16 + 8 unequal charges on the sphere S² with the long-range repulsion −r

24 classical particles lie on the unit sphere in ℝ³: 16 of kind A with charge q = 1 and 8 of kind B with charge q = 4. A pair at chord distance r has the energy qq′ times −r. Enclose the lowest total energy E₀.

Bounds are rounded outwards (lower ones down, upper ones up). Unless stated otherwise, gaps come from the printed bounds.

With t = x·y = 1 − r²/2, two unit charges have f(t) = −(2 − 2t)^(1/2). The zonal polynomials of S² are P₁ = t, P₂ = (3t² − 1)/2, P₃ = (5t³ − 3t)/2, P₄ = (35t⁴ − 30t² + 3)/8, … By the addition theorem, Σ_ij z_i z_j P_k(t_ij) ≥ 0 for any weights z.

First take z = q. Then any h = Σ c_k P_k ≤ f with c₁, c₂, … ≥ 0 gives E₀ ≥ [2304c₀ − 144h(1)]/2, as Σq = 48 and Σq² = 144. That is the Delsarte–Yudin problem for M = 16 equal particles. If their low multipoles vanished, a particle's partners would have Σ t^j = M⟨t^j⟩ − 1, with the uniform average ⟨t^j⟩, that is −1, 4.3333, −1, 2.2, −1, 1.2857, … The best h of degree m touches f at the nodes t of their Gauss or Radau rule, with weights w, and proves 72 Σ w f. The table uses the unrounded t and w.
m | t (w) | f(t) | lower bound
1 | −1/15 (15) | −1.461 | −1577.5
2 | −1 (3.69), 5/21 (11.31) | −2.000, −1.234 | −1536.8
3 | −0.617 (7.27), 0.450 (7.73) | −1.798, −1.049 | −1524.66
4 | −1 (1.56), −0.374 (7.29), 0.534 (6.15) | −2.000, −1.658, −0.9651 | −1522.07
5 | −0.823 (3.53), −0.181 (6.21), 0.575 (5.26) | −1.909, −1.537, −0.9216 | −1521.37

A single h touches f at the same t for all pairs, whatever their charges. Instead give pairs of the kinds a and b their own h_ab = c_ab + Σ G_k[a, b] P_k ≤ f. If the matrices G_k are positive semidefinite, each multipole term T_k = ½ Σ_ij q_i q_j G_k[a_i, a_j] P_k(t_ij) is nonnegative, and E is a constant plus Σ_pairs qq′(f − h_ab) + Σ T_k. A certificate of degree 4, checked in interval arithmetic, is
h_AA = −1.341931 + 0.78651 P₁ + 0.16842 P₂ + 0.06511 P₃ + 0.02513 P₄
h_AB = −1.342931 + 0.77634 P₁ + 0.15596 P₂ + 0.0504 P₃ + 0.01371 P₄
h_BB = −1.346045 + 0.76631 P₁ + 0.14443 P₂ + 0.03978 P₃ + 0.0077 P₄
The G_k pass an exact positivity test, with determinants 6.7×10⁻⁶, 1.4×10⁻⁶, 5.0×10⁻⁵, 5.5×10⁻⁶. The constant is qq′c_ab for each pair, less ½q² Σ_k G_k[a, a] for each particle:
E₀ ≥ 120 × (−1.341931) + 512 × (−1.342931) + 448 × (−1.346045) − 8 × 1.04517 − 64 × 0.95822 = −1521.327992.

Semidefinite programs give the best certificates. The middle columns are the dual optimum's nearest shell with at least 0.05 partners, as t (partners), and are uncertified.
degree | A around A | A around B | B around B | lower bound | seconds
1 | 0.024 (15) | −0.044 (16) | −0.117 (7) | −1577.1 | 0.09
2 | 0.365 (12.31) | 0.268 (11.49) | 0.162 (5.48) | −1536.3 | 0.1
4 | 0.717 (8.36) | 0.559 (4.94) | 0.404 (3.79) | −1521.325 | 0.2
6 | 0.828 (5.15) | 0.598 (4.38) | 0.412 (3.65) | −1520.177 | 0.3
8 | 0.85 (4.71) | 0.638 (2.72) | 0.428 (3.86) | −1519.925 | 0.4
13 | 0.863 (4.36) | 0.64 (2.15) | 0.441 (3.88) | −1519.8633 | 0.6
22 | 0.864 (4.3) | 0.639 (2.17) | 0.441 (3.87) | −1519.8624 | 1.3

The best of 800 numerical descents (point group Cs) has its nearest pairs in these ranges (up to four in a row).
pairs | t (partners) | energy of all such pairs
A around A | 0.9 to 0.76 (4.25), 0.65 to 0.38 (5.13), 0.29 to −0.2 (4.13), −0.35 to −0.47 (1) | −123.2728
A around B | 0.69 to 0.6 (2.25), 0.36 to 0.3 (1.25), 0.22 to 0.09 (1.63), −0.09 to −0.17 (2) | −777.9907
B around B | 0.45 to 0.43 (3.75), −0.43 to −0.47 (2.75), −1 (0.5) | −618.5577
So −1519.8624 ≤ E₀ ≤ −1519.8212. Relative to the correlation energy (the 79.82 saved over random positions), the gap is 1.9% with a single h of degree 5, and with matrices 72% at degree 1, 21% at 2, 1.9% at 4, 0.45% at 6, 0.13% at 8, 0.053% at 13 and 0.052% at 22.

From unrounded values, the last gap comes from f − h on AB pairs (18%), f − h on AA pairs (16%), T₄ (12%), T₃ (12%) and other terms, each no larger (42% in all). In the degree-22 certificate, the top eigenvectors of G₁, G₂, …, times the charges, weight a B 3.93, 3.6, 2.94, 2.05, 0.92 times as much as an A, against the charge ratio 4.